Quantum Max Cut on a strip of 10 edge-sharing triangles

On 12 qubits, hᵢⱼ = (1 − SWAPᵢⱼ)/2 projects on a singlet. Bound the top eigenvalue λ of Σ hᵢⱼ over the 21 edges 1–2, 1–3, 2–3, 2–4, 3–4, 3–5, 4–5, 4–6, 5–6, 5–7, 6–7, 6–8, 7–8, 7–9, 8–9, 8–10, 9–10, 9–11, 10–11, 10–12, 11–12.

Bounds are rounded outwards (lower ones down, upper ones up). Percentages come from the printed bounds, and the share of λ that the matching achieves is rounded down.

Any state's score bounds λ from below. A maximum cut, {1,4,5,8,9,12} | {2,3,6,7,10,11}, misses 2–3, 4–5, 6–7, 8–9, 10–11, and scores 16/2 as a product state. Singlets on the matching 1–3, 2–4, 5–7, 6–8, 9–11, 10–12 leave 1/4 on the other edges, and score 6 + 15/4 = 9.75.

From above, a star of d edges has Σh ≤ (d+1)/2, so the positive parts of 2⟨h⟩ − 1 form a fractional matching. Its dual, yᵢ + yⱼ ≥ 1 with y = 1/2 on every vertex, gives λ ≤ (21 + 6)/2 = 13.5.

Squares of Hermitian operators are nonnegative, and expand by h² = h and {hᵢⱼ, hᵢₖ} = (hᵢⱼ + hᵢₖ − hⱼₖ)/2. Images are under (1 12)(2 11)(3 10)(4 9)(5 8)(6 7).
  (3 − 2(h₁,₂ + h₂,₄))² = 9 − 6(h₁,₂ + h₂,₄) − 2h₁,₄, weight 5, 2 images
  (2 − (h₁,₃ + h₃,₄ + h₃,₅))² = 4 − 2(h₁,₃ + h₃,₄ + h₃,₅) − 0.5(h₁,₄ + h₁,₅ + h₄,₅), weight 15, 2 images
  (8 − 4(h₂,₄ + h₄,₆) − 3h₃,₄ − 2h₄,₅)² = 64 − 30(h₂,₄ + h₄,₆) − 24h₃,₄ − 17h₄,₅ − 6(h₂,₃ + h₃,₆) − 4(h₂,₅ + h₅,₆) − 8h₂,₆ − 3h₃,₅, weight 8, 2 images
  (10 − 6h₃,₅ − 3h₄,₅ − 4h₅,₆ − 5h₅,₇)² = 100 − 48h₃,₅ − 28.5h₄,₅ − 36h₅,₆ − 42.5h₅,₇ − 9h₃,₄ − 12h₃,₆ − 15h₃,₇ − 6h₄,₆ − 7.5h₄,₇ − 10h₆,₇, weight 4, 2 images
  (4 − 2(h₄,₆ + h₆,₇ + h₆,₈) − h₅,₆)² = 16 − 7(h₄,₆ + h₆,₇ + h₆,₈) − 4h₅,₆ − (h₄,₅ + h₅,₇ + h₅,₈) − 2(h₄,₇ + h₄,₈ + h₇,₈), weight 1, 2 images
  (3 − 2(h₁,₂ + h₁,₃ + h₂,₃))² = 9 − 6(h₁,₂ + h₁,₃ + h₂,₃), weight 40, 2 images
  (3 − 2(h₃,₄ + h₃,₅ + h₄,₅))² = 9 − 6(h₃,₄ + h₃,₅ + h₄,₅), weight 2, 2 images
  (3 − 2(h₅,₆ + h₅,₇ + h₆,₇))² = 9 − 6(h₅,₆ + h₅,₇ + h₆,₇), weight 15, 2 images
The weighted sum is ≥ 0, with constant 2×5×9 + 2×15×4 + 2×8×64 + 2×4×100 + 2×16 + 2×40×9 + 2×2×9 + 2×15×9 = 3092. Dropping non-edges, each coefficient of −h should reach 270:
  1–2, 11–12: 5×6 + 40×6 = 270
  1–3, 10–12: 15×2 + 40×6 = 270
  2–3, 10–11: 8×6 + 40×6 = 288
  2–4, 9–11: 5×6 + 8×30 = 270
  3–4, 9–10: 15×2 + 8×24 + 4×9 + 2×6 = 270
  3–5, 8–10: 15×2 + 8×3 + 4×48 + 2×6 = 258, short by 12 each
  4–5, 8–9: 15×0.5 + 8×17 + 4×28.5 + 1 + 2×6 = 270.5
  4–6, 7–9: 8×30 + 4×6 + 7 = 271
  5–6, 7–8: 8×4 + 4×36 + 4 + 2 + 15×6 = 272
  5–7, 6–8: 4×42.5 + 1 + 7 + 15×6 = 268, short by 2 each
  6–7: 2×4×10 + 2×7 + 2×15×6 = 274
Since h ≤ 1, λ ≤ (3092 + 28)/270 < 11.5556.

Diagonalization certifies 10.8742 ≤ λ ≤ 10.8743. Measured from the lower end, the stars are 24% off and these squares 6.3%. At level k of a hierarchy, a semidefinite program finds the best sum of squares of degree-k polynomials in Paulis or swaps:
  Pauli level 1 (36 moments): λ ≤ 14.1102, 30% off
  swap level 1 (801 moments, 0.4 s): λ ≤ 11.0537, 1.7% off
  Pauli level 2 (801 moments, 0.8 s): λ ≤ 10.9123, 0.35% off

Uncertified ⟨h⟩ at swap level 1 (in brackets, the top eigenstate), for one edge of each symmetry class: 0.72 (0.77) on 1–2, 0.66 (0.65) on 1–3, 0.11 (0.06) on 2–3, 0.72 (0.71) on 2–4, 0.54 (0.63) on 3–4, 0.64 (0.58) on 3–5, 0.21 (0.14) on 4–5, 0.61 (0.56) on 4–6, 0.53 (0.65) on 5–6, 0.66 (0.63) on 5–7, 0.23 (0.10) on 6–7. The relaxation puts 7.532 on the 21 pairs within {1…7}, where a total spin ≥ 1/2 allows (7 − 1)(7 + 3)/8 = 7.5. That constraint with its symmetry images gives 11.0473, closing 4% of the gap.

Total spin 6 scores 0. For each lower total spin S, the top eigenvalue, and its bound from swap level 1 with ⟨hS²⟩ = S(S+1)⟨h⟩ imposed:
  S = 5, irrep [11,1], dimension 12 − 1 = 11: 3; bound 3.193
  S = 4, irrep [10,2], dimension 66 − 12 = 54: 5.646; bound 5.979
  S = 3, irrep [9,3], dimension 220 − 66 = 154: 7.764; bound 8.158
  S = 2, irrep [8,4], dimension 495 − 220 = 275: 9.334; bound 9.708
  S = 1, irrep [7,5], dimension 792 − 495 = 297: 10.290; bound 10.704
  S = 0, irrep [6,6], dimension 924 − 792 = 132: 10.874; bound 11.048
Only S = 0 has a bound reaching λ.

By the printed squares alone, the matching achieves 9.75/11.5556 ≥ 84.3% of λ.